A moment hierarchy for spins 5/2 on a ring of 10 with a dangling site on each vertex

All 20 sites have spin s = 5/2. H = Σ J Sᵢ·Sⱼ over 20 bonds:
J = 1 on the path 1–2–…–10, 1–10, 1–11, 2–12, 3–13, 4–14, 5–15, 6–16, 7–17, 8–18, 9–19, 10–20
It has 3.7×10¹⁵ states and 20 site symmetries. Enclose its ground-state energy E₀.

Bounds are rounded outwards (lower ones down, upper ones up). Gaps and percentages come from the printed bounds.

Luttinger–Tisza. As a matrix, J + diag(μ) ⪰ 0 for μ = 3 on {1…10} and 1 on {11…20}. Then H + ½Σ μSᵢ² is a sum of squares, and E₀ ≥ −½Σ μ s(s+1) = −½(10×3×8.75 + 10×1×8.75) ≥ −175.00. With s² instead, unentangled states have ⟨H⟩ ≥ −125.00.

Or split H into solvable pieces and their symmetry images, and add up the minima. S(A) sums the spins on the sites A:
  0.5 S₁·S(2,11) ≥ −0.5×(5/2)×(5 + 1) = −7.5 [20 images]
Pairs in several pieces get their full J: 2×0.5 = 1 on 1–2, 1–11 (and pairs equivalent by symmetry). So E₀ ≥ −20×7.5 = −150. Luttinger–Tisza's optimum would make 0.5 S₁·S(2,11) ≈ −8.8, below its minimum.

Matrix-product states of spin 0 keeping 10, 30, 100 and 300 multiplets (31 s) certify E₀ ≤ −138.98, −139.60, −139.653 and −139.654. From below, minimize ⟨H⟩ over moments that obey ⟨O†O⟩ ≥ 0 for O in a growing span of operators, and two commutator conditions that any ground state meets. Quadratics are Sᵢ·Sⱼ, Sᵢ×Sⱼ and the symmetric traceless tensors SᵢᵃSⱼᵇ (also with i = j). Gaps are relative to the best trial energy, −139.654:
  the identity and the 20 spins, which is Luttinger–Tisza with the best μ (16 moments, <0.1 s): E₀ ≥ −175.00, gap 25%
  + quadratics on the 20 bonds (92 moments, <0.1 s): E₀ ≥ −141.28, gap 1.2%
  + quadratics on 50 pairs within distance 2 (259 moments, 0.2 s): E₀ ≥ −140.25, gap 0.43%
  + quadratics on all 190 pairs (1015 moments, 6 s): E₀ ≥ −139.95, gap 0.21%
  + ⟨[H, Sᵢ·Sⱼ×Sₖ]⟩ = 0 (1015 moments, 5 s): no gain at this precision
  + ⟨[O†, [H, O]]⟩ ≥ 0 (1015 moments, 11 s): E₀ ≥ −139.90, gap 0.18%
  + Sᵢ(Sⱼ·Sₖ) and Sᵢ·Sⱼ×Sₖ on connected sites (1504 moments, 11 s): E₀ ≥ −139.704, gap 0.036%
So −6.9852 ≤ E₀/20 ≤ −6.9827. Entanglement gains at least −125 + 139.654 = 14.654, and the enclosure's width, 0.05, is 0.34% of that.

The quadratics gain 35.05 in reaching −139.95. That bound falls to −142.41 (7% of the gain lost) without Sᵢ·Sⱼ, falls to −163.33 (67% of the gain lost) without Sᵢ×Sⱼ and barely changes without the tensors.

Uncertified mean ⟨Sᵢ·Sⱼ⟩ in the last relaxation (trial state in brackets), for 115 of the 190 pairs:
  distance 1: −6.52 (−6.52) on 10 pairs like 1–2, −7.45 (−7.44) on 10 pairs like 1–11
  distance 2: 5.41 (5.41) on 10 pairs like 1–3, 5.94 (5.94) on 20 pairs like 1–12
  distance 3: −5.08 (−5.09) on 10 pairs like 1–4, −5.55 (−5.56) on 20 pairs like 1–13, −6.36 (−6.34) on 10 pairs like 11–12
  distance 4: 4.91 (4.92) on 10 pairs like 1–5
  distance 5: −4.87 (−4.88) on 5 pairs like 1–6
  distance 6: 5.11 (5.13) on 10 pairs like 1–16
The pieces' gap of 7.4% arises as the trial state's unrounded correlations give 0.5 S₁·S(2,11) ≈ −6.98 against −7.5.

With ⟨H⟩ at most the trial energy, quadratics and commutators certify that in any ground state ⟨Sᵢ·Sⱼ⟩, averaged over the 10 pairs like 1–2, is in [−6.58, −6.43], below the unentangled limit −6.25. Likewise S(S+1) ≤ 5.4, so the total spin is at most 1. As no loop is frustrated, Lieb–Mattis does better, and gives exactly 0.